Checking a proposed bound for the Ising model in a tilted field on an open chain of three sites

Each site has a spin ½ with Pauli matrices X, Y, Z, and a string is a product of these. A bound on the lowest eigenvalue E₀ is claimed by adding the numbered lines. Is the proof sound, and is the claim true?
  (a) H = −2Z₁Z₂ − 2Z₂Z₃ − X₁ − 5X₂ − X₃ − 2Z₁ − Z₂ − 2Z₃
    (1) −X₁ − 2Z₁ ≥ −√5, as these anticommute
    (2) −5X₂ − 2Z₁Z₂ ≥ −√29, as these anticommute
    (3) −Z₂ ≥ −1
    (4) −X₃ − Z₃ ≥ −√2, as these anticommute
    (5) −2Z₂Z₃ ≥ −2
    Claim: E₀ ≥ −3 − √2 − √5 − √29
  (b) H = −2Z₁Z₂ − 2Z₂Z₃ − 2X₁ − X₂ − 2X₃ − Z₁ − Z₂ − Z₃
    (1) −2X₁ − 2Z₁Z₂ ≥ −2√2, as these anticommute
    (2) −Z₁ ≥ −1
    (3) −X₂ − Z₂ ≥ −√2, as these anticommute
    (4) −2X₃ − 2Z₂Z₃ ≥ −2√2, as these anticommute
    Claim: E₀ ≥ −1 − 5√2
  (c) H = 2Z₁Z₂ + 2Z₂Z₃ − 4X₁ − 3X₂ − 4X₃ − Z₁ − Z₂ − Z₃
    (1) 2Z₂Z₃ − Z₂ − Z₃ ≥ −2, as the strings commute, and their product keeps the three terms from all being negative
    (2) −4X₁ − Z₁ ≥ −4, as when one string is ±1 the rest have mean 0
    (3) −3X₂ + 2Z₁Z₂ ≥ −√13, as these anticommute
    (4) −4X₃ ≥ −4
    Claim: E₀ ≥ −10 − √13

Proved bounds are rounded outwards (lower ones down, upper ones up). Percentages come from the rounded numbers as printed.

(a) Line by line:
(1) (−X₁ − 2Z₁)² = 5, so the minimum is −√5.
(2) (−5X₂ − 2Z₁Z₂)² = 29, so the minimum is −√29.
(3) (−Z₂)² = 1, so the minimum is −1.
(4) (−X₃ − Z₃)² = 2, so the minimum is −√2.
(5) (−2Z₂Z₃)² = 4, so the minimum is −2.
The left sides add up to H − (−Z₃), not to H. With the missing term bounded by its size, the argument proves only E₀ ≥ −√5 − √29 − 1 − √2 − 2 − 1 = −4 − √2 − √5 − √29 ≥ −13.0355, against the claimed −3 − √2 − √5 − √29 ≈ −12.0354.

For an upper bound, take these blocks side by side (unnormalized, with Z = 1 on ↑):
  6|↑⟩ + |↓⟩ on site 1, with ⟨X₁⟩ = 12/37, ⟨Z₁⟩ = 35/37
  5|↑⟩ + 2|↓⟩ on site 2, with ⟨X₂⟩ = 20/29, ⟨Z₂⟩ = 21/29
  6|↑⟩ + |↓⟩ on site 3, with ⟨X₃⟩ = 12/37, ⟨Z₃⟩ = 35/37
A term's mean is the product of its parts' means in the blocks. This gives ⟨H⟩ = −2·(35/37)·(21/29) − 2·(21/29)·(35/37) − 12/37 − 5·(20/29) − 12/37 − 2·(35/37) − 21/29 − 2·(35/37) = −329/29 ≤ −11.3448. That does not contradict the claim.

On any set of mutually anticommuting strings P, Σ⟨P⟩² ≤ 1, because the operator Σ⟨P⟩P has the mean Σ⟨P⟩² and squares to that same number. These inequalities can be added with weights. The weighted sets
  3 × {X₁, Z₁}
  2 × {X₂, Z₂}
  4 × {Z₁Z₂, X₂}
  3 × {X₃, Z₃}
  4 × {Z₂Z₃, X₂}
add up to 4⟨Z₁Z₂⟩² + 4⟨Z₂Z₃⟩² + 3⟨X₁⟩² + 10⟨X₂⟩² + 3⟨X₃⟩² + 3⟨Z₁⟩² + 2⟨Z₂⟩² + 3⟨Z₃⟩² ≤ 16. By Cauchy–Schwarz, with each squared coupling divided by its coefficient in that sum,
  ⟨H⟩² ≤ 16·(4/4 + 4/4 + 1/3 + 25/10 + 1/3 + 4/3 + 1/2 + 4/3) = 400/3,
so E₀ ≥ −20√3/3 ≥ −11.5471. The claim is true, though its proof was not sound.

Hence −11.5471 ≤ E₀ ≤ −11.3448, a gap of 1.8% of the trial energy's depth below the spectrum's mean (at 0). Numerically (uncertified) E₀ ≈ −11.3820, so the lower bound has 82% of the slack.

(b) Line by line:
(1) (−2X₁ − 2Z₁Z₂)² = 8, so the minimum is −2√2.
(2) (−Z₁)² = 1, so the minimum is −1.
(3) (−X₂ − Z₂)² = 2, so the minimum is −√2.
(4) (−2X₃ − 2Z₂Z₃)² = 8, so the minimum is −2√2.
The left sides add up to H − (−Z₃), not to H. With the missing term bounded by its size, the argument proves only E₀ ≥ −2√2 − 1 − √2 − 2√2 − 1 = −2 − 5√2 ≥ −9.0711, against the claimed −1 − 5√2 ≈ −8.0711.

For an upper bound, take these blocks side by side:
  3|↑⟩ + |↓⟩ on site 1, with ⟨X₁⟩ = 3/5, ⟨Z₁⟩ = 4/5
  7|↑⟩ + |↓⟩ on site 2, with ⟨X₂⟩ = 7/25, ⟨Z₂⟩ = 24/25
  3|↑⟩ + |↓⟩ on site 3, with ⟨X₃⟩ = 3/5, ⟨Z₃⟩ = 4/5
This gives ⟨H⟩ = −2·(4/5)·(24/25) − 2·(24/25)·(4/5) − 2·(3/5) − 7/25 − 2·(3/5) − 4/5 − 24/25 − 4/5 = −8.312. That is below the claimed bound, so the claim is false.

Hence −9.0711 ≤ E₀ ≤ −8.312, a gap of 9.1% of the trial energy's depth below the spectrum's mean (at 0). Numerically E₀ ≈ −8.3429, so the lower bound has 96% of the slack.

(c) Line by line:
(1) (Z₂Z₃)(−Z₂) = −Z₃, so when the first two terms are negative the third is positive. The cheapest term to give up leaves −2.
(2) (−4X₁ − Z₁)² = 17, so the minimum is −√17, not −4. It is reached where no one string is ±1.
(3) (−3X₂ + 2Z₁Z₂)² = 13, so the minimum is −√13.
(4) (−4X₃)² = 16, so the minimum is −4.
The left sides add up to H. With line (2) corrected, the argument proves only E₀ ≥ −2 − √17 − √13 − 4 = −6 − √13 − √17 ≥ −13.7287, against the claimed −10 − √13 ≈ −13.6056.

For an upper bound, take the state:
  5|↑↑↑⟩ + 5|↑↑↓⟩ + 7|↑↓↑⟩ + 4|↑↓↓⟩ + 5|↓↑↑⟩ + 5|↓↑↓⟩ + 4|↓↓↑⟩ + 3|↓↓↓⟩ on sites 1, 2 and 3, with ⟨X₁⟩ = ⟨X₂⟩ = ⟨X₃⟩ = 18/19, ⟨Z₁⟩ = ⟨Z₃⟩ = 4/19, ⟨Z₂⟩ = 1/19, ⟨Z₁Z₂⟩ = ⟨Z₂Z₃⟩ = −4/19
This gives ⟨H⟩ = 2·(−4/19) + 2·(−4/19) − 4·(18/19) − 3·(18/19) − 4·(18/19) − 4/19 − 1/19 − 4/19 = −223/19 ≤ −11.7368. That does not contradict the claim.

The weighted sets
  2 × {X₁, Z₁}
  2 × {X₂, Z₂}
  3 × {Z₁Z₂, X₁}
  1 × {Z₁Z₂, X₂}
  2 × {X₃, Z₃}
  1 × {Z₂Z₃, X₂}
  3 × {Z₂Z₃, X₃}
add up to 4⟨Z₁Z₂⟩² + 4⟨Z₂Z₃⟩² + 5⟨X₁⟩² + 4⟨X₂⟩² + 5⟨X₃⟩² + 2⟨Z₁⟩² + 2⟨Z₂⟩² + 2⟨Z₃⟩² ≤ 14. By Cauchy–Schwarz,
  ⟨H⟩² ≤ 14·(4/4 + 4/4 + 16/5 + 9/4 + 16/5 + 1/2 + 1/2 + 1/2) = 1701/10,
so E₀ ≥ −13.0423. The claim is true, though its proof was not sound.

Hence −13.0423 ≤ E₀ ≤ −11.7368, a gap of 11% of the trial energy's depth below the spectrum's mean (at 0). Numerically E₀ ≈ −11.7779, so the lower bound has 97% of the slack.